HeH²⁺ in a hard spheroid

Let r₁ and r₂ be the distances from z = −0.5 and z = 0.5 on the axis. An electron is kept to r₁ + r₂ < 2, with ψ = 0 on the boundary and H = −½∇² − 1/r₁ − 2/r₂, in atomic units. Enclose E, the lowest level with L_z = 2, in the 3D continuum.

Bounds are rounded outwards (lower ones down, upper ones up), as are the least and greatest ratios before they are added. Gaps come from the printed numbers.

Removing the wall and merging the charges gives E ≥ −1/2.

With ξ, η = (r₁ ± r₂) and ψ = (x + iy)² f(ξ)g(η), 2r₁r₂(H − ε)ψ/ψ = α(ξ) + β(η), where
  αf = (1 − ξ²)f″ − 6ξf′ − (½εξ² + 3ξ)f,
  βg = (η² − 1)g″ + 6ηg′ + (½εη² − η)g.
For positive f and g that vanish at the wall, min α + min β ≥ 0 proves E ≥ ε, and max α + max β ≤ 0 proves E ≤ ε, since (H − ε)ψ/ψ then has one sign (Barta). Put ξ = 1 + t in f and η = 1 − 2t in g, with derivatives in t from now on. When a quotient's numerator and denominator are expanded in t^j(1 − t)^(n − j), it is a weighted mean of the ratios of their coefficients.

At ε = 15:
  αf = −(2t + t²)f″ − (6 + 6t)f′ − (10.5 + 18t + 7.5t²)f, and a finite α needs f″(1) = −4f′(1),
  f = (1 − t)(4 − 4t + t²) = 4 − 8t + 5t² − t³,
  α = (6 − 14t + 7.5t² + 12t³ − 7.5t⁴)/(4 − 4t + t²),
  with ratios 6/4 ≈ 1.500, 10/12 ≈ 0.833, 1.5/13 ≈ 0.115, 9/6 ≈ 1.500, 4/1 ≈ 4.000.
  βg = −(t − t²)g″ − (3 − 6t)g′ + (6.5 − 28t + 30t²)g,
  g = 1 + 2t − t² − 2t³ + t⁴,
  β = (0.5 + 5t − 16.5t² + 3t³ + 68.5t⁴ − 88t⁵ + 30t⁶)/(1 + 2t − t² − 2t³ + t⁴),
  with ratios 0.5/1 ≈ 0.500, 8/8 ≈ 1.000, 16/24 ≈ 0.667, −3/34 ≈ −0.088, 36/24 ≈ 1.500, 20/8 ≈ 2.500, 2.5/1 ≈ 2.500.
Since 0.11 − 0.09 > 0, E ≥ 15.

At ε = 19:
  αf = −(2t + t²)f″ − (6 + 6t)f′ − (12.5 + 22t + 9.5t²)f,
  f = (1 − t)(7 − 5t − t² + t³) = 7 − 12t + 4t² + 2t³ − t⁴,
  α = (−15.5 − 11.5t + 20t² + 21t³ − 12.5t⁴ − 9.5t⁵)/(7 − 5t − t² + t³),
  with ratios −15.5/7 ≈ −2.214, −89/30 ≈ −2.967, −181/49 ≈ −3.694, −143/38 ≈ −3.763, −34/14 ≈ −2.429, −8/2 ≈ −4.000.
  βg = −(t − t²)g″ − (3 − 6t)g′ + (8.5 − 36t + 38t²)g,
  g = 1 + 3t + t² − 9t³ + 6t⁴ − t⁵,
  β = (−0.5 − ½t + 87.5t² − 358.5t³ + 664t⁴ − 616.5t⁵ + 264t⁶ − 38t⁷)/(1 + 3t + t² − 9t³ + 6t⁴ − t⁵),
  with ratios −0.5/1 ≈ −0.500, −4/10 ≈ −0.400, 74/40 ≈ 1.850, 54/76 ≈ 0.711, 77.5/75 ≈ 1.033, 81.5/39 ≈ 2.090, 20/10 ≈ 2.000, 1.5/1 ≈ 1.500.
Since −2.21 + 2.09 < 0, E ≤ 19.

Polynomials fitted to flatten α and β do better, and are checked exactly. Numerical solutions guide the fits and each ε. The ranges are taken at ε ≈ E, and gaps are relative to the rise 17.5 above the free level for charge 3.
degree | range of α | range of β | lower | upper | relative gap | seconds
2 | 20 | 1.8 | 13 | 38 | 1.4 | 0.2
3 | 2.2 | 1.3 | 15.8 | 22.9 | 0.41 | 0.2
4 | 0.74 | 0.14 | 16.58 | 17.57 | 0.057 | 0.2
6 | 0.0084 | 0.0058 | 16.996 | 17.011 | 8.6e-4 | 0.2
8 | 6.0e-5 | 1.5e-4 | 17.00343 | 17.00365 | 1.3e-5 | 0.2
11 | 2.0e-9 | 5.9e-7 | 17.00353828 | 17.00353890 | 3.5e-8 | 0.2
15 | 5.1e-13 | 4.8e-11 | 17.003538585313 | 17.003538585366 | 3.0e-12 | 0.3
α and β approach the separation constants −1.078 and 1.078 (uncertified).

Varying the wall's ξ:
wall's ξ | lower | upper
1.7 | 28.50436 | 28.50437
2 | 17.00353 | 17.00354
2.4 | 9.84185 | 9.84186
2.8 | 6.22022 | 6.22023